An angle-dependent inverse-square term in three dimensions

(a) In polar coordinates in three dimensions, let K = −∇² + 16r² + V(θ)/r² with V = 3 − (1/2) cos θ + (1/2) cos²θ − 2 cos³θ (ħ²/2m = 1). Decide whether K is bounded below, and if so enclose its lowest energy E₀.
(b) As in (a), with V = 3 − cos θ + (1/2) cos²θ − 2 cos³θ.
(c) As in (a), with V = 9 − 9 cos θ + (1/2) cos²θ − 2 cos³θ.

Bounds are rounded outwards (lower ones down, upper ones up). Gaps and percentages come from the rounded numbers as printed.

(a) Let Λ be the lowest level of the angular operator H = L² + V. The radial problem has Λ/r², so by Hardy's inequality K is bounded below if Λ > −1/4, and not if Λ < −1/4. The ground state of H has no node, so work among functions of θ alone. The angular Laplacian is Δψ = ψ″ + ψ′ cot θ, with weight sin θ. With c = cos θ ∈ [−1, 1], V = −2c³ + c²/2 − c/2 + 3.

For real W(θ), integrating ‖ψ′ + Wψ‖² by parts gives H = A†A + U, with A = d/dθ + W and U = V + div W − W², where div W = W′ + W cot θ. As A†A ≥ 0, Λ ≥ inf U, and a number lies under U if the difference can be written with no negative term. With W = (bc² + a) sin θ, U = b²c⁶ + (2ab − b²)c⁴ + (4b − 2)c³ + (a² − 2ab + 1/2)c² + (2a − 2b − 1/2)c + 3 − a², and inf U is largest near a = 0.541 and b = 0.322. For W = (3c²/10 + 11/20) sin θ,
  div W = 6c³/5 + c/2 and W² = −9c⁶/100 − 6c⁴/25 + 11c²/400 + 121/400
  U = 9c⁶/100 + 6c⁴/25 − 4c³/5 + 189c²/400 + 1079/400
  U − 1079/400 = 9c⁶/100 + 6c⁴/25 − 4c³/5 + 189c²/400 = (9/100)c²(c² − 5/6)² + c²(1 − c)(41/100 − 39c/100) ≥ 0
so Λ ≥ 1079/400 > 2.697.

Take ψ = 1 + 3c/4 + c²/4, so that ψ′ = (−c/2 − 3/4) sin θ. Averaging over the normalized measure, ⟨cⁿ⁺²⟩/⟨cⁿ⟩ = (n + 1)/(n + 3) and odd moments vanish, so ⟨c²⟩ = 1/3, ⟨c⁴⟩ = 1/5 and ⟨c⁶⟩ = 1/7. Then
  norm = ⟨c⁴/16 + 3c³/8 + 17c²/16 + 3c/2 + 1⟩ = 1/80 + 17/48 + 1 = 41/30
  kinetic = ⟨−c⁴/4 − 3c³/4 − 5c²/16 + 3c/4 + 9/16⟩ = −1/20 − 5/48 + 9/16 = 49/120
  potential = ⟨−c⁷/8 − 23c⁶/32 − 63c⁵/32 − 79c⁴/32 − 21c³/32 + 47c²/16 + 4c + 3⟩ = −23/224 − 79/160 + 47/48 + 3 = 5683/1680
and Λ ≤ (49/120 + 5683/1680)/(41/30) = 6369/2296 < 2.774.

So K is bounded below. Its Friedrichs extension has E₀ = 8(1 + √(Λ + 1/4)), which increases with Λ: E₀ ≥ 8(1 + √(1179/400)) = 8 + 6√131/5 > 21.734 and E₀ ≤ 8(1 + √(6943/2296)) < 21.912.

So 21.734 ≤ E₀ ≤ 21.912, a gap of 0.81% of E₀ itself. Numerically (uncertified) E₀ ≈ 21.8893. On the same scale the lower bound misses it by 0.71%, and the upper by 0.10%.

(b) With c = cos θ ∈ [−1, 1], V = −2c³ + c²/2 − c + 3.

With W = a sin θ, U = −2c³ + (a² + 1/2)c² + (2a − 1)c + 3 − a², and inf U is largest near a = 0.851. For W = (5/6) sin θ,
  div W = 5c/3 and W² = 25/36 − 25c²/36
  U = −2c³ + 43c²/36 + 2c/3 + 83/36
  U − 13/6 = −2c³ + 43c²/36 + 2c/3 + 5/36 = (1 − c)[2(c + 29/144)² + 599/10368] ≥ 0
so Λ ≥ 13/6 > 2.166.

Take ψ = 1 + c + c²/3, so that ψ′ = (−2c/3 − 1) sin θ. Averaging over the normalized measure, ⟨cⁿ⁺²⟩/⟨cⁿ⟩ = (n + 1)/(n + 3) and odd moments vanish, so ⟨c²⟩ = 1/3, ⟨c⁴⟩ = 1/5 and ⟨c⁶⟩ = 1/7. Then
  norm = ⟨c⁴/9 + 2c³/3 + 5c²/3 + 2c + 1⟩ = 1/45 + 5/9 + 1 = 71/45
  kinetic = ⟨−4c⁴/9 − 4c³/3 − 5c²/9 + 4c/3 + 1⟩ = −4/45 − 5/27 + 1 = 98/135
  potential = ⟨−2c⁷/9 − 23c⁶/18 − 28c⁵/9 − 7c⁴/2 − 2c³/3 + 7c²/2 + 5c + 3⟩ = −23/126 − 7/10 + 7/6 + 3 = 2069/630
and Λ ≤ (98/135 + 2069/630)/(71/45) = 7579/2982 < 2.542.

So K is bounded below. Its Friedrichs extension has E₀ = 8(1 + √(Λ + 1/4)), which increases with Λ: E₀ ≥ 8(1 + √(29/12)) = 8 + 4√87/3 > 20.436 and E₀ ≤ 8(1 + √(16649/5964)) < 21.367.

So 20.436 ≤ E₀ ≤ 21.367, a gap of 4.4% of E₀ itself. Numerically (uncertified) E₀ ≈ 21.3446. On the same scale the lower bound misses it by 4.3%, and the upper by 0.10%.

(c) With c = cos θ ∈ [−1, 1], V = −2c³ + c²/2 − 9c + 9.

With W = a sin θ, U = −2c³ + (a² + 1/2)c² + (2a − 9)c + 9 − a², and inf U is largest near a = 2.19. For W = (11/5) sin θ,
  div W = 22c/5 and W² = 121/25 − 121c²/25
  U = −2c³ + 267c²/50 − 23c/5 + 104/25
  U − 43/15 = −2c³ + 267c²/50 − 23c/5 + 97/75 = (c − 7/10)²(269/118 − 2c) + (384/1475)(c − 79/96)² ≥ 0
so Λ ≥ 43/15 > 2.86.

Take ψ = 1 + 4c + 4c², so that ψ′ = (−8c − 4) sin θ. Averaging over the normalized measure, ⟨cⁿ⁺²⟩/⟨cⁿ⟩ = (n + 1)/(n + 3) and odd moments vanish, so ⟨c²⟩ = 1/3, ⟨c⁴⟩ = 1/5 and ⟨c⁶⟩ = 1/7. Then
  norm = ⟨16c⁴ + 32c³ + 24c² + 8c + 1⟩ = 16/5 + 8 + 1 = 61/5
  kinetic = ⟨−64c⁴ − 64c³ + 48c² + 64c + 16⟩ = −64/5 + 16 + 16 = 96/5
  potential = ⟨−32c⁷ − 56c⁶ − 176c⁵ − 148c⁴ + 74c³ + 289c²/2 + 63c + 9⟩ = −8 − 148/5 + 289/6 + 9 = 587/30
and Λ ≤ (96/5 + 587/30)/(61/5) = 1163/366 < 3.18.

So K is bounded below. Its Friedrichs extension has E₀ = 8(1 + √(Λ + 1/4)), which increases with Λ: E₀ ≥ 8(1 + √(187/60)) = 8 + 4√2805/15 > 22.12 and E₀ ≤ 8(1 + √(2509/732)) = 8 + 4√459147/183 < 22.82.

So 22.12 ≤ E₀ ≤ 22.82, a gap of 3.1% of E₀ itself. Numerically (uncertified) E₀ ≈ 22.283. On the same scale the lower bound misses it by 0.73%, and the upper by 2.4%.